The first electron miniband of a CdZnSe/ZnSe superlattice with eight layers in 13.8 nm

At zero in-plane momentum, an electron's envelope u(z) has H = −(d/dz) p (d/dz) + V, with p = (38.1/m) meV nm² for a relative mass m. These model layers repeat without end:

layer | material | d (nm) | V (meV) | m
1 | ZnSe | 2 | 250 | 0.16
2 | Cd0.3Zn0.7Se | 2.5 | 0 | 0.14
3 | ZnSe | 0.8 | 250 | 0.16
4 | Cd0.3Zn0.7Se | 2 | 0 | 0.14
5 | ZnSe | 1.5 | 250 | 0.16
6 | Cd0.3Zn0.7Se | 1.5 | 0 | 0.14
7 | ZnSe | 1.5 | 250 | 0.16
8 | Cd0.3Zn0.7Se | 2 | 0 | 0.14

Enclose miniband 1 for all Bloch vectors, in meV.

All bounds are rounded outwards (lower ones down, upper ones up). Widths, gaps and percentages come from the printed bounds.

A free (Neumann) cut lets u jump, so it can only lower the levels. A hard (Dirichlet) one forces u = 0, and can only raise them. Neither leaves any dependence on the Bloch vector. Cutting all eight interfaces leaves boxes with levels V + p(jπ/d)², from j = 0 if free and j = 1 if hard. Here p ≈ 238.125, 272.143, 238.125, 272.143, 238.125, 272.143, 238.125, 272.143 and pπ²/d² ≈ 587.5, 429.8, 3672, 671.5, 1045, 1194, 1045, 671.5. Rounded outwards, the free levels start 0, 0 and the hard ones 430, 672.

Cutting through the middles of layers 1, 3, 5 and 7 leaves four wells.

between layers | lowest free levels ≥ | lowest hard levels ≤
1 and 3 | 70.3, 328.5 | 186.4, 737.7
3 and 5 | 79.1 | 271.1
5 and 7 | 113.6 | 312.0
7 and 1 | 99.0 | 209.2

Sorted, these put miniband 1 in [70.3, 186.4] and miniband 2 above 79.1, which doesn't separate them.

Each level is certified by a count. A layer's solution with end values u and w gives ⟨H − E⟩ = a(u² + w²) − 2buw, where q = √(|E − V|/p), a = pq cot qd and b = pq/sin qd (hyperbolic if E < V). Adding these forms gives an exact Schur complement, a cyclic matrix in which neighbouring interfaces couple by −b (the last by +b if u is antiperiodic). So the levels below E number Σ ⌊qd/π⌋, over layers with E > V, plus that matrix's negative pivots (Wittrick–Williams).

By Floquet theory the bottom of miniband 1 is the first periodic level. At E = 82.1, with p and q unrounded in the later columns:

layer | E − V | q | qd | a | b
1 | −167.9 | 0.8397 | 1.679 | 214.362 | 77.264
2 | 82.1 | 0.5493 | 1.373 | 29.936 | 152.444
3 | −167.9 | 0.8397 | 0.672 | 341.138 | 276.395
4 | 82.1 | 0.5493 | 1.099 | 76.359 | 167.850
5 | −167.9 | 0.8397 | 1.260 | 234.979 | 123.426
6 | 82.1 | 0.5493 | 0.824 | 138.392 | 203.704
7 | −167.9 | 0.8397 | 1.260 | 234.979 | 123.426
8 | 82.1 | 0.5493 | 1.099 | 76.359 | 167.850

From the interface before layer 1, the diagonal is 290.721, 244.298, 371.074, 417.497, 311.338, 373.371, 373.371, 311.338 and the corner entry −167.850. These rounded entries have pivots 291, 224, 267, 132, 97.3, 217, 182, 4.9, of the same signs as the exact ones, so the count is 0 + 0 = 0 and the bottom is above 82.1.

The top of miniband 1 is the first antiperiodic level. At E = 85.2:

layer | E − V | q | qd | a | b
1 | −164.8 | 0.8319 | 1.664 | 212.842 | 77.838
2 | 85.2 | 0.5595 | 1.399 | 26.449 | 154.551
3 | −164.8 | 0.8319 | 0.666 | 340.358 | 276.768
4 | 85.2 | 0.5595 | 1.119 | 73.883 | 169.249
5 | −164.8 | 0.8319 | 1.248 | 233.694 | 123.975
6 | 85.2 | 0.5595 | 0.839 | 136.684 | 204.619
7 | −164.8 | 0.8319 | 1.248 | 233.694 | 123.975
8 | 85.2 | 0.5595 | 1.119 | 73.883 | 169.249

From the interface before layer 1, the diagonal is 286.725, 239.291, 366.807, 414.241, 307.577, 370.378, 370.378, 307.577 and the corner entry 169.249. These rounded entries have pivots 287, 218, 257, 117, 61.8, 122, 26.4, −29.3, of the same signs as the exact ones, so the count is 0 + 1 = 1 and the top is below 85.2.

Bisecting on the same count gives the levels for each choice of cut:

cut at | bottom ≥ | top ≤ | excess over the last row's width | time
every interface | 0 | 430 | 1.4×10⁴% | –
every barrier | 70.3 | 186.4 | 3796% | 0.3 s
middle of layer 1 only | 78.8 | 91.3 | 319% | 0.1 s on average
middle of layer 2 only | 73.9 | 112.9 | 1209% | –
middle of layer 3 only | 77.5 | 114.8 | 1152% | –
middle of layer 4 only | 73.4 | 105.2 | 967% | –
middle of layer 5 only | 78.2 | 90.9 | 326% | –
middle of layer 6 only | 81.50 | 86.25 | 59% | –
middle of layer 7 only | 82.17 | 85.18 | 1.0% | –
middle of layer 8 only | 81.85 | 85.84 | 34% | –
no cut | 82.19 | 85.17 | – | 0.1 s

The free cut in layer 3 loses about 4.7 at the bottom. Adding γu² just after it and subtracting γu² just before it changes nothing in the uncut crystal, but makes the bound 80.46 at γ = −12, 82.19 at γ = −23 and 74.83 at γ = −47 meV nm. These γ are chosen from the uncut crystal's edge state, as about half, once and twice its p(du/dz)/u ≈ −23.3 there.

With no cut, the bottom is also at most 82.20 and the top at least 85.16, so the width lies in [2.96, 2.98]. Miniband 2 starts in [115.52, 115.53], so the gap above lies in [30.35, 30.37].